H₄³⁺ as an irregular cluster: a lower bound from the local energy of a combination of Slater functions

An electron moves around these fixed nuclei, with positions (x, y, z) in bohr:
  1: charge 1 at (0.3, −0.7, 0.1)
  2: charge 1 at (0.8, 0.3, −0.3)
  3: charge 1 at (−0.9, 0, −0.2)
  4: charge 1 at (−0.1, 0.3, 0.4)
E is the ground-state energy. In atomic units, without the constant repulsion between the nuclei, H = −∇²/2 + V, where V is the sum over the nuclei of −(charge)/(distance from the nucleus). Write Δ for ∇².
A variational calculation with many Gaussians gives E ≈ −3.2046 (computed). The task is to prove a lower bound without a basis set.

Terms that are alike share a coefficient, and are written as sums:
  Σ is over all the nuclei
  Σ_B is over nucleus 2
  Σ_L is over the pair (1, 4), 1.1 apart
  Σ_M is over the pair (2, 4), 1.1 apart
  Σ_N is over the pair (1, 2), 1.2 apart
  Σ_U is over the triple (1, 3, 4)
Inside a sum, a, b and d are the electron's distances from the first, second and third nucleus. So |∇a| = 1 and Δa = 2/a, and c = ∇a·∇b is the cosine of the angle between the directions to the two nuclei. Also r² = x² + y² + z².

For a positive function P, which may have cusps but no kink across a surface, the local energy of φ = P is
  W = Hφ/φ = V − ΔP/(2P).
For any state ψ, integration by parts gives ⟨ψ|H − W|ψ⟩ = ∫|∇ψ − ψ∇φ/φ|²/2 ≥ 0, so E ≥ inf W (Barta's inequality). If P is a linear combination of fixed functions, W ≥ a given bound is one linear constraint on the coefficients for each point, so the best bound comes from linear programs, and needs no integrals. Only a few constraints are active. Adding a multiple of f to P changes W at the rate ((V − W)f − Δf/2)/P. The sum of these rates, weighted by the active constraints' Lagrange multipliers, is the rate at which the best bound starts to change, so it gives the coefficient's sign. The exception is an f that outgrows P far away, as a negative coefficient would then make P negative. Limits are for ε → 0⁺. Where W diverges, the constraint is that its leading coefficient is not negative, and the rates are those of that coefficient. The rates use the printed coefficients. Multipliers and optimized values are only computed. The multipliers add up to 1, apart from those where W diverges, and negligible ones are left out. “Proved” means that P > 0 and W ≥ the bound were verified for all configurations by interval arithmetic on boxes, with 1/r as a coordinate far away, and with each pole bounded through its coefficient. Proved bounds are rounded down, and the gaps and their percentages come from the bounds and E as printed.

Far away, W tends to −k²/2 if P falls off as exp(−kr), so the bound can only approach E if k ≤ √(−2E) ≈ 2.53. Start with equal orbitals on all the nuclei, P = Σ(exp(−2.4a)). At a nucleus, W has a pole with coefficient 2.4/P minus the charge. For one nucleus of each kind:
  nucleus 1: P ≈ 1.159, coefficient 1.071
  nucleus 2: P ≈ 1.138, coefficient 1.109
  nucleus 3: P ≈ 1.130, coefficient 1.124
  nucleus 4: P ≈ 1.215, coefficient 0.975
No pole is negative, and E ≥ −4.82 is proved, which leaves a gap of 1.6 to the computed E. W is lowest at (0, −0.1, −0.1), 0.65 from nucleus 4, which is constraint (1).

Each new term comes from a scan of simple ones, with exponents and constants sized from the variational calculation. Every candidate in turn is added, with all the coefficients roughly optimized, and is set aside if that fails or makes them very large. One of the rest is picked by how close its bound comes to the computed E, with a penalty for a long formula. The other candidates shown are sampled afterwards, favouring those that gain, but leaving out any that beat it or nearly tie. Pairs of the candidates shown are tried too, though some may be skipped. A pair is kept only if it looks clearly better than those tried that include the term picked and have no tiny coefficient. The search also tries dropping a term that it added earlier. These tries are reported only when they are adopted.

Round 1. About 170 candidates are tried for a term βf, including these:
  f = Σ_M(exp(−1.2a − 2.4b)), Δf = Σ_M((−2.4/a − 4.8/b + 1.44(5 + 4c)) exp(−1.2a − 2.4b)).
  f = Σ_U((a + b + d) exp(−0.8a − 0.8b − 0.8d)). It outgrows P far away, so β ≥ 0.
  f = exp(−2.4√(0.5 + r²)), Δf = (5.76r²/(0.5 + r²) + 2.4r²/((0.5 + r²)√(0.5 + r²)) − 7.2/√(0.5 + r²)) exp(−2.4√(0.5 + r²)).
  f = Σ_L(exp(−2.4a − 1.2b)), Δf = Σ_L((−4.8/a − 2.4/b + 1.44(5 + 4c)) exp(−2.4a − 1.2b)).
With all the coefficients optimized again:
  f | rate at (1) | best β | bound
  Σ_M(exp(−1.2a − 2.4b)) | 0.13 | 1.2 | −4.75
  Σ_U((a + b + d) exp(−0.8a − 0.8b − 0.8d)) | 0.69 | 2.8 | −4.28
  exp(−2.4√(0.5 + r²)) | 1.3 | 8.6 | −3.78
  Σ_L(exp(−2.4a − 1.2b)) | 0.33 | 1.7 | −4.70
Keep exp(−2.4√(0.5 + r²)), so that P = Σ(exp(−2.4a)) + β exp(−2.4√(0.5 + r²)).
With β = 8, E ≥ −3.79 is proved, which leaves a gap of 0.59.

Round 2. About 170 candidates are tried for a term γf, including these:
  f = x² exp(−4√(0.5 + r²)), Δf = (2 + 16r²x²/(0.5 + r²) + 4r²x²/((0.5 + r²)√(0.5 + r²)) − 28x²/√(0.5 + r²)) exp(−4√(0.5 + r²)).
  f = exp(−4√(0.5 + r²)), Δf = (16r²/(0.5 + r²) + 4r²/((0.5 + r²)√(0.5 + r²)) − 12/√(0.5 + r²)) exp(−4√(0.5 + r²)).
  f = Σ_L((a² − b²) exp(−4a)), Δf = Σ_L((−24a + 8b²/a + 16a² − 16b² + 16bc) exp(−4a)).
  f = Σ_N(exp(−1.2a − 2.4b)), Δf = Σ_N((−2.4/a − 4.8/b + 1.44(5 + 4c)) exp(−1.2a − 2.4b)).
  f = Σ_B(a exp(−4a)), Δf = Σ_B((2/a − 16 + 16a) exp(−4a)).
  f = Σ_L(exp(−1.2a − 1.2b)), Δf = Σ_L((−2.4/a − 2.4/b + 2.88(1 + c)) exp(−1.2a − 1.2b)).
  f = Σ_M(exp(−2.4a − 1.2b)), Δf = Σ_M((−4.8/a − 2.4/b + 1.44(5 + 4c)) exp(−2.4a − 1.2b)).
With all the coefficients optimized again:
  f | best γ | bound
  x² exp(−4√(0.5 + r²)) | 7.4 | −3.57
  exp(−4√(0.5 + r²)) | −11 | −3.63
  Σ_L((a² − b²) exp(−4a)) | 0.17 | −3.74
  Σ_N(exp(−1.2a − 2.4b)) | 0.52 | −3.69
  Σ_B(a exp(−4a)) | 0.73 | −3.75
  Σ_L(exp(−1.2a − 1.2b)) | no gain (meaning under about 1% of what is left to gain)
  Σ_M(exp(−2.4a − 1.2b)) | no gain
Keep x² exp(−4√(0.5 + r²)), so that P = Σ(exp(−2.4a)) + β exp(−2.4√(0.5 + r²)) + γx² exp(−4√(0.5 + r²)).
With γ = 7.4 and β = 7.7, E ≥ −3.58 is proved, which leaves a gap of 0.38.
At the optimum, the active constraints are:
  (1) (0.1, −0.6, 0.7), 0.64 from nucleus 1: multiplier 0.63
  (2) (0.9, −0.4, −0.1), 0.70 from nucleus 1: multiplier 0.34
  (3) (−0.08, 0.22, 0.31), 0.12 from nucleus 4: multiplier 0.03

Round 3. About 170 candidates are tried for a term δf, including these:
  f = Σ_B(a² exp(−4a)), Δf = Σ_B((6 − 24a + 16a²) exp(−4a)).
  f = exp(−4√(0.5 + r²)).
  f = Σ_L(exp(−0.48a − 1.92b)), Δf = Σ_L((−0.96/a − 3.84/b + 0.2304(17 + 8c)) exp(−0.48a − 1.92b)).
  f = Σ_U(exp(−0.8a − 0.8b − 0.8d)).
With all the coefficients optimized again:
  f | rates at (1), (2), (3) | weighted sum | best δ | bound
  Σ_B(a² exp(−4a)) | −0.011, 0.074, −0.052 | 0.017 | 0.85 | −3.57
  exp(−4√(0.5 + r²)) | −0.015, −0.017, −0.048 | −0.017 | −5.1 | −3.53
  Σ_L(exp(−0.48a − 1.92b)) | 0.046, −0.053, 1.7 | 0.062 | no gain
  Σ_U(exp(−0.8a − 0.8b − 0.8d)) | 0.061, −0.033, 0.035 | 0.028 | 0.90 | −3.55
Keep exp(−4√(0.5 + r²)), so that P = Σ(exp(−2.4a)) + β exp(−2.4√(0.5 + r²)) + γx² exp(−4√(0.5 + r²)) + δ exp(−4√(0.5 + r²)).
With δ = −5, γ = 6 and β = 8, E ≥ −3.53 is proved, which leaves a gap of 0.33.
At the optimum, the active constraints are:
  (1) (0.17, −0.44, 0.28), 0.34 from nucleus 1: multiplier 0.67
  (2) (0.8, −0.4, −0.1), 0.62 from nucleus 1: multiplier 0.33

Round 4. So far k = 2.4. Try other values in P = Σ(exp(−ka)) + β exp(−k√(0.5 + r²)) + γx² exp(−4√(0.5 + r²)) + δ exp(−4√(0.5 + r²)), optimizing the coefficients for each:
  k = 1.8: −3.72
  k = 2: −3.64
  k = 2.2: −3.58
  k = 2.3: −3.55
  k = 2.4: −3.53
  k = 2.5: −3.55
So k stays at 2.4.

Round 5. About 170 candidates are tried for a term ηf, including these:
  f = r² exp(−2.4√(2 + r²)), Δf = (6 + 5.76r⁴/(2 + r²) + 2.4r⁴/((2 + r²)√(2 + r²)) − 16.8r²/√(2 + r²)) exp(−2.4√(2 + r²)). It outgrows P far away, so η ≥ 0.
  f = Σ_M(exp(−0.48a − 1.92b)), Δf = Σ_M((−0.96/a − 3.84/b + 0.2304(17 + 8c)) exp(−0.48a − 1.92b)).
  f = Σ_L(exp(−1.2a − 1.2b)/(a + b)), Δf = Σ_L((−2.4/(a(a + b)) − 2.4/(b(a + b)) + 2.88(1 + c)/(a + b) − 2/(a(a + b)²) − 2/(b(a + b)²) + 4.8(1 + c)/(a + b)² + 4(1 + c)/(a + b)³) exp(−1.2a − 1.2b)).
  f = Σ_L(exp(−1.2a − 1.2b)).
  f = r² exp(−2.4√(0.5 + r²)), Δf = (6 + 5.76r⁴/(0.5 + r²) + 2.4r⁴/((0.5 + r²)√(0.5 + r²)) − 16.8r²/√(0.5 + r²)) exp(−2.4√(0.5 + r²)). It outgrows P far away, so η ≥ 0.
With all the coefficients optimized again:
  f | rates at (1), (2) | weighted sum | best η | bound
  r² exp(−2.4√(2 + r²)) | −0.038, −0.0087 | −0.028 | no gain
  Σ_M(exp(−0.48a − 1.92b)) | −0.15, −0.067 | −0.12 | −0.077 | −3.52
  Σ_L(exp(−1.2a − 1.2b)/(a + b)) | 0.88, −0.084 | 0.56 | 0.29 | −3.46
  Σ_L(exp(−1.2a − 1.2b)) | 0.43, −0.0020 | 0.29 | 0.83 | −3.44
  r² exp(−2.4√(0.5 + r²)) | −0.11, 0.019 | −0.067 | no gain
Keep Σ_L(exp(−1.2a − 1.2b)), so that P = Σ(exp(−2.4a)) + β exp(−2.4√(0.5 + r²)) + γx² exp(−4√(0.5 + r²)) + δ exp(−4√(0.5 + r²)) + η Σ_L(exp(−1.2a − 1.2b)).
With η = 0.8, δ = −7, γ = 9 and β = 8, E ≥ −3.45 is proved, which leaves a gap of 0.25.

In all, P = Σ(exp(−2.4a)) + 8 exp(−2.4√(0.5 + r²)) + 9x² exp(−4√(0.5 + r²)) − 7 exp(−4√(0.5 + r²)) + 0.8 Σ_L(exp(−1.2a − 1.2b))
gives E ≥ −3.45. The gap is 7.7% of the binding energy, −E.